Moment hierarchy for a compass-type model on an eight-coordinated trigonal net, K = (1, 0.4)

Spins 1/2 with Pauli matrices σ = (X, Y, Z) sit on an infinite eight-coordinated trigonal net. Its 3D cell has three sites (A1 to A3), and A2(1,0,0) is A2 shifted by (1,0,0) cells. Each cell's twelve bonds form two symmetry classes:
class 1, K₁ = 1: x-bonds A1–A2(1,0,0), A1–A2(−1,1,−1), A1–A3(−1,1,0), A1–A3(0,−1,−1), A2–A3(0,0,1), A2–A3(−1,−1,−1) (making sheets)
class 2, K₂ = 0.4: y-bonds A1–A2, A1–A2(0,1,−1), A1–A3(−1,0,0), A1–A3(0,0,−1), A2–A3, A2–A3(−1,−1,0) (making a connected net)
H = Σ K σᵞᵢσᵞⱼ counts each bond once. Here γ is the bond's own axis. Bound the ground-state energy per site, e.

Bounds and proved ranges are rounded outwards (lower ends down, upper ends up). Gaps and percentages come from the printed numbers.

Let k₁, k₂ be the means of ⟨σᵞσᵞ⟩ over each class. Then e = 2k₁ + 0.8 k₂. Squares give a first bound. Products are symmetrized, so that anticommuting strings cancel, and a string outside H is bounded by ±1.
Call A1 site 0 and A2(1,0,0), A3(−1,1,0), A3(0,−1,−1), A2(−1,1,−1), A2, A3(−1,0,0), A3(0,0,−1), A2(0,1,−1) sites 1 to 8, with T₁ = X₀X₁+X₀X₂+X₀X₃+X₀X₄ and T₂ = Y₀Y₅+Y₀Y₆+Y₀Y₇+Y₀Y₈. For V = 3.56 + T₁ + 0.46 T₂,
  0 ≤ V² = 12.6736 + 7.12 T₁ + 3.2752 T₂ + T₁² + 0.92 T₁T₂ + 0.2116 T₂².
On average T₁ = 4k₁, T₂ = 4k₂, T₁² ≤ 12 + 4k₁, T₁T₂ = 0 and T₂² ≤ 16, so 32.48 k₁ + 13.1008 k₂ ≥ −28.0592.
Multiplying by 0.06106 gives e ≥ −1.7133 + R, with the remainder R = 0.01678 k₁ + 0.00007 k₂ (rounded away from zero). Since k₁ ≥ −1 and k₂ ≥ −1, R ≥ −0.01685. So e ≥ −1.7302.

Any state bounds e from above. These repeat a unit along the given cell vectors, perhaps with commuting or disjoint gates on top, so that interval arithmetic can evaluate them on the infinite lattice.
optimized unit | repeated by | e ≤
six unentangled spins | (1,1,0) (1,0,1) (0,1,1) | −0.8750
six spins with 24 commuting gates exp(−iθSᶻSᶻ), one a bond, in local axes | (1,1,0) (1,0,1) (0,1,1) | −1.0230
one 12-site cluster | (1,0,1) (1,−2,−1) (0,1,−1) | −0.9471
one 12-site cluster joined by four 3-site gates | (1,0,1) (1,−2,−1) (0,1,−1) | −1.0325

The matrix ⟨P†Q⟩ over any list of operators is positive semidefinite in every state. A ground state averaged over symmetries keeps its energy, so entries can be equated under translations and 12 point operations, and many vanish or coincide by spin symmetries and time reversal. Optimizing over the remaining entries, or moments, is a semidefinite program, whose dual certificate is verified in interval arithmetic. The list is centred on A1, with 1 included, and reach is the sum of an operator's sites' distances from the centre, in bonds. For example, with A1, A2(1,0,0), A2, A3(−1,1,0) as sites 0 to 3, the matrix's real part includes
P \ Q | X₀ | X₁ | X₃ | iZ₀Y₂
X₀ | 1 | k₁ | k₁ | k₂
X₁ | k₁ | 1 | ⟨X₁X₃⟩ | 0
X₃ | k₁ | ⟨X₁X₃⟩ | 1 | 0
iZ₀Y₂ | k₂ | 0 | 0 | 1

rung | operators added (how many) | moments | e ≥ | relative gap to −1.0325 | uncertified k₁, k₂ | seconds
1 | X, Y, Z to reach 1 (27); H's own bond strings to reach 1 (8) | 17 | −1.3467 | 30% | −0.40, −0.69 | <0.1
2 | X, Y, Z to reach 2 (159); H's own bond strings to reach 2 (10) | 109 | −1.3199 | 28% | −0.33, −0.82 | <0.1
3 | other Pauli strings on bonds to reach 1 (64) | 111 | −1.1325 | 9.7% | −0.30, −0.65 | 0.1
4 | products of spins two steps apart to reach 2 (630) | 1397 | −1.1299 | 9.4% | −0.30, −0.66 | 2
5 | other Pauli strings on bonds to reach 3 (496); three-spin products to reach 2 (756) | 3697 | −1.0858 | 5.2% | −0.27, −0.67 | 22
Three-spin products live on connected triples.

Starting from rung 4's −1.1299, each group of operators is either dropped or extended by one shell, and the extensions' gains were used to choose rung 5:
operators | e ≥ if dropped | next reach (how many) | moments | e ≥ if extended
X, Y, Z | −1.1319 | 3 (561) | 1602 | −1.1064
H's own bond strings | −1.1512 | 3 (62) | 2374 | −1.1296
other Pauli strings on bonds | −1.1506 | 2 (80) | 1501 | −1.1254
products of spins two steps apart | −1.1325 | not run | – | –
three-spin products | absent | 2 (756) | 1501 | −1.1156
Dropping H's own bond strings costs most, 0.0213 or 22% of that rung's gap. Of the extensions that were run, that of X, Y, Z gains most, 0.0235 or 24% of that rung's gap.

Rung 5 raises the −1.7302 worked out above to −1.0858, with a separate certificate that isn't printed. So −1.0858 ≤ e ≤ −1.0325, which is 0.1575 to 0.2108 below the unentangled state's −0.8750. Minimizing and maximizing a mean under rung 4 and e ≤ −1.0325 bounds it too.
symmetry-averaged mean | rung 5, uncertified | best trial state | proved range
k₁ | −0.273 | −0.201 | −0.334 to −0.150
k₂ | −0.674 | −0.789 | −0.916 to −0.457

At other values of K₂, rung 4 and a state with commuting gates, its repeating unit and angles chosen afresh for each row, give these bounds, beside the rung's uncertified means:
K₂ | e ≥ | e ≤ | relative gap | k₁ | k₂
−0.2 | −0.8860 | −0.7721 | 15% | −0.33 | 0.57
0 | −0.6667 | −0.6666 | 0.015% | −0.33 | 0.00
0.2 | −0.8860 | −0.7684 | 15% | −0.33 | −0.57
0.6 | −1.4248 | −1.3664 | 4.3% | −0.23 | −0.81
0.8 | −1.7673 | −1.7322 | 2.0% | −0.17 | −0.89
1.2 | −2.5094 | −2.4933 | 0.65% | −0.11 | −0.95